Valence bonds for a Heisenberg magnet on a graph of five sites and seven bonds

Site i has spin sᵢ and spin vector Sᵢ (ħ = 1). Enclose the lowest level E₀ of total spin 1/2, for
  (a) H = 2S₁·S₂ + 2S₁·S₃ + 3S₂·S₃ + 2S₂·S₄ + 2S₂·S₅ + 2S₃·S₄ + 2S₃·S₅, with all spins 1/2
  (b) H = 3S₁·S₂ + S₁·S₃ + S₂·S₃ + 2S₂·S₄ + 2S₂·S₅ + 2S₃·S₄ + 2S₃·S₅, with all spins 1/2
  (c) H = 3S₁·S₂ + 3S₁·S₃ + 3S₂·S₃ + 3S₂·S₄ + S₂·S₅ + 3S₃·S₄ + S₃·S₅, with all spins 1/2
  (d) H = 3S₁·S₂ + 3S₁·S₃ + 5S₂·S₃ + 3S₂·S₄ + 3S₂·S₅ + 3S₃·S₄ + 3S₃·S₅, with all spins 1/2

Bounds, including those on percentages, are rounded outwards (lower ones down, upper ones up). Percentages come from the rounded numbers as printed.

(a) Let (i j) be the singlet ↑ᵢ↓ⱼ − ↓ᵢ↑ⱼ, and let the unpaired spin point up. A basis is a = (1 2)(3 4), b = (2 3)(4 5), c = (1 2)(4 5), d = (1 4)(2 3), e = (2 5)(3 4). The operator Tᵢⱼ = ½ − 2Sᵢ·Sⱼ is 1 minus the swap, and crossed bonds reduce by (1 3)(2 4) = (1 2)(3 4) + (1 4)(2 3) and (1 3)↑₂ = (1 2)↑₃ + (2 3)↑₁. It turns a, b, c, d, e into
  T₁₂: 2a, −c, 2c, −a, −a
  T₁₃: a + d, b + c, b + c, a + d, −a − b − c − d
  T₂₃: −d, 2b, −b, 2d, −b
  T₂₄: a + d, b + e, −a − b − d − e, a + d, b + e
  T₂₅: −e, −e, a + b + c + d + e, a + b + c + d + e, 2e
  T₃₄: 2a, −e, −a, −a, 2e
  T₃₅: a + c, b + e, a + c, −a − b − c − e, b + e
Here H = 15/4 + K/2 with K = −2T₁₂ − 2T₁₃ − 3T₂₃ − 2T₂₄ − 2T₂₅ − 2T₃₄ − 2T₃₅, and
  Ka = −14a − 2c − d + 2e
  Kb = −12b
  Kc = b − 10c
  Kd = −12d
  Ke = 4a + b + 2c + 2d − 12e

The characteristic polynomial is x⁵ + 60x⁴ + 1428x³ + 16864x² + 98880x + 230400 = (x + 10)²(x + 12)²(x + 16). The lowest root is −16. Hence E₀ = −17/4 = −4.25. The best single pairing, (1 2)(3 5), has −3, so resonance supplies about 29% of E₀. An eigenvector is −2a − c − d + e.

(b) Here H = 13/4 + K/2 with K = −3T₁₂ − T₁₃ − T₂₃ − 2T₂₄ − 2T₂₅ − 2T₃₄ − 2T₃₅, and
  Ka = −15a − 2c − 2d + 2e
  Kb = −7b + 2c
  Kc = −11c
  Kd = 2a − 7d
  Ke = 4a − 2b + c + d − 12e

The characteristic polynomial is x⁵ + 52x⁴ + 1054x³ + 10436x² + 50569x + 96096 = (x + 7)(x + 11)(x³ + 34x² + 365x + 1248). At x = −16.33 − u, x³ + 34x² + 365x + 1248 is −(u³ + 14.99u² + 54.5667u + 0.410…), which has no zero for u ≥ 0, and at x = −16.32 it has the other sign, about 0.13. The factor x + 11 vanishes at −11 and x + 7 vanishes at −7. So the lowest root lies between −16.33 and −16.32. Hence −4.915 ≤ E₀ ≤ −4.91. The best single pairing, (1 2)(3 4), has −15/4, so resonance supplies between 23% and 24% of E₀.

(c) Here H = 17/4 + K/2 with K = −3T₁₂ − 3T₁₃ − 3T₂₃ − 3T₂₄ − T₂₅ − 3T₃₄ − T₃₅, and
  Ka = −19a − c − 3d + e
  Kb = −13b
  Kc = 4a + 2b − 11c + 2d + 2e
  Kd = −13d
  Ke = 6a + 2b + 3c + 3d − 12e

The characteristic polynomial is x⁵ + 68x⁴ + 1822x³ + 24060x² + 156585x + 401544 = (x + 9)(x + 13)²(x² + 33x + 264). The lowest root is −33/2 − √33/2 ≈ −19.3723. Hence E₀ = −4 − √33/4 ≈ −5.4361. The best single pairing, (1 3)(2 4), has −9/2, so resonance supplies about 17% of E₀.

(d) Here H = 23/4 + K/2 with K = −3T₁₂ − 3T₁₃ − 5T₂₃ − 3T₂₄ − 3T₂₅ − 3T₃₄ − 3T₃₅, and
  Ka = −21a − 3c − d + 3e
  Kb = −19b
  Kc = 2b − 15c
  Kd = −19d
  Ke = 6a + 2b + 3c + 3d − 18e

The characteristic polynomial is x⁵ + 92x⁴ + 3358x³ + 60804x² + 546345x + 1949400 = (x + 15)²(x + 19)²(x + 24). The lowest root is −24. Hence E₀ = −25/4 = −6.25. The best single pairing, (1 2)(3 5), has −9/2, so resonance supplies about 28% of E₀. An eigenvector is −2a − c − d + e.